Smearing bounds for a quantum plasma of three species

Point charges Z fill space on a rigid background of charge density −3/(4πr_s³), with Coulomb forces, in Hartree units. We bound the ground-state energy per particle, ε, at r_s = 0.05, 0.5, 2 and 15.

Species | Fixed share | Z | Mass | Statistics
A | 0.3 | 1 | 1 | Bose
B | 0.4 | 4 | 2 | Fermi, one flavour
C | 0.3 | 5 | 3 | Fermi, one flavour

Bounds are rounded outwards (lower ones down, upper ones up) unless marked ≈, and each species' trial energy is rounded up. Gaps come from the printed numbers.

Following Lieb and Narnhofer, smear each charge over a radius R, with a share Q(y) of it within yR. By Newton's theorem that lowers the repulsion, and with the self-energies Z²α/R added the electrostatic energy is positive. Here α = (1 + ∫₀¹Q²/y² dy)/2. The background costs ZβR²/(2r_s³) more, with β = ∫₀¹y² dQ. The best R = r_s∛(Zα/β) bounds the potential energy by −cZ^(5/3)/r_s, where c = (3/2)∛(α²β).

(a) The density ∝ y²(1 + 4y)(1 − y⁶) has Q = (33/73)y⁵ + (110/73)y⁶ − (15/73)y¹¹ − (55/73)y¹², so Q²/y² = (1089/5329)y⁸ + (7260/5329)y⁹ + (12100/5329)y¹⁰ − (990/5329)y¹⁴ − (6930/5329)y¹⁵ − (12100/5329)y¹⁶ + (225/5329)y²⁰ + (1650/5329)y²¹ + (3025/5329)y²². Then 2α = 1 + 121/5329 + 726/5329 + 1100/5329 − 66/5329 − 3465/42632 − 12100/90593 + 75/37303 + 75/5329 + 3025/122567 = 137558255/116683784, and β = 165/511 + 165/146 − 165/949 − 330/511 = 8415/13286. So ∛(α/β) = 0.9763 and c ≤ 0.9057.

(b) The density ∝ (1 + 3y)(1 − y⁴)/y has Q = (21/38)y² + (21/19)y³ − (7/38)y⁶ − (9/19)y⁷, so Q²/y² = (441/1444)y² + (441/361)y³ + (441/361)y⁴ − (147/722)y⁶ − (336/361)y⁷ − (378/361)y⁸ + (49/1444)y¹⁰ + (63/361)y¹¹ + (81/361)y¹². Then 2α = 1 + 147/1444 + 441/1444 + 441/1805 − 21/722 − 42/361 − 42/361 + 49/15884 + 21/1444 + 81/4693 = 735441/516230, and β = 21/76 + 63/95 − 21/152 − 7/19 = 329/760. So ∛(α/β) = 1.181 and c ≤ 0.9051.

(c) The density ∝ (1 + y²)(1 − y²) has Q = (7/4)y³ − (3/4)y⁷, so Q²/y² = (49/16)y⁴ − (21/8)y⁸ + (9/16)y¹². Then 2α = 1 + 49/80 − 7/24 + 9/208 = 266/195, and β = 21/20 − 7/12 = 7/15. So ∛(α/β) = 1.135 and c ≤ 0.9016.

The uniform ball has α = β = 3/5 and c = 9/10, the best of these. Here ⟨Z^(5/3)⟩ = 0.3 + 0.4 × 10.079 + 0.3 × 14.620 = 8.7176, which one radius for all would raise to ∛(⟨Z²⟩²⟨Z⟩) = ∛(14.2² × 3.4) = 8.8176. Ideal Fermi seas bound the kinetic energy by (0.4 × 0.21057 + 0.3 × 0.11588)/r_s² ≈ 0.11899/r_s². From above, fermions take the best of a Fermi sea and a polarized determinant of Gaussians on a bcc lattice while bosons take a Bogoliubov state or a bcc crystal of Gaussians. The species are either mixed but independent, or apart in neutral domains, and the table has each one's energy per particle.

r_s | 0.05 | 0.5 | 2 | 15
ε ≥, uniform balls of one radius | −111.2 | −15.40 | −3.939 | −0.5286
ε ≥, (a) | −110.4 | −15.32 | −3.919 | −0.5259
ε ≥, (b) | −110.3 | −15.31 | −3.916 | −0.5255
ε ≥, (c) | −109.6 | −15.25 | −3.901 | −0.5235
ε ≥, uniform balls with R ∝ ∛Z | −109.4 | −15.22 | −3.894 | −0.5226
A mixed | −1.8 (Bogoliubov) | −0.26 (Bogoliubov) | −0.074 (Bogoliubov) | −0.0189 (crystal)
B mixed | −6.2 (sea) | −9.93 (crystal) | −2.997 (crystal) | −0.4432 (crystal)
C mixed | −84.8 (crystal) | −16.30 (crystal) | −4.530 (crystal) | −0.6424 (crystal)
ε ≤, mixed | −28.4 | −8.94 | −2.580 | −0.3756
A apart | −3.5 (Bogoliubov) | −0.53 (Bogoliubov) | −0.157 (Bogoliubov) | −0.0339 (crystal)
B apart | 22.9 (sea) | −12.06 (crystal) | −3.763 (crystal) | −0.5655 (crystal)
C apart | −88.8 (sea) | −20.72 (crystal) | −5.864 (crystal) | −0.8399 (crystal)
ε ≤, apart | −18.5 | −11.19 | −3.311 | −0.4883
best gap/(0.9⟨Z^(5/3)⟩/r_s) | 52% | 26% | 15% | 6.6%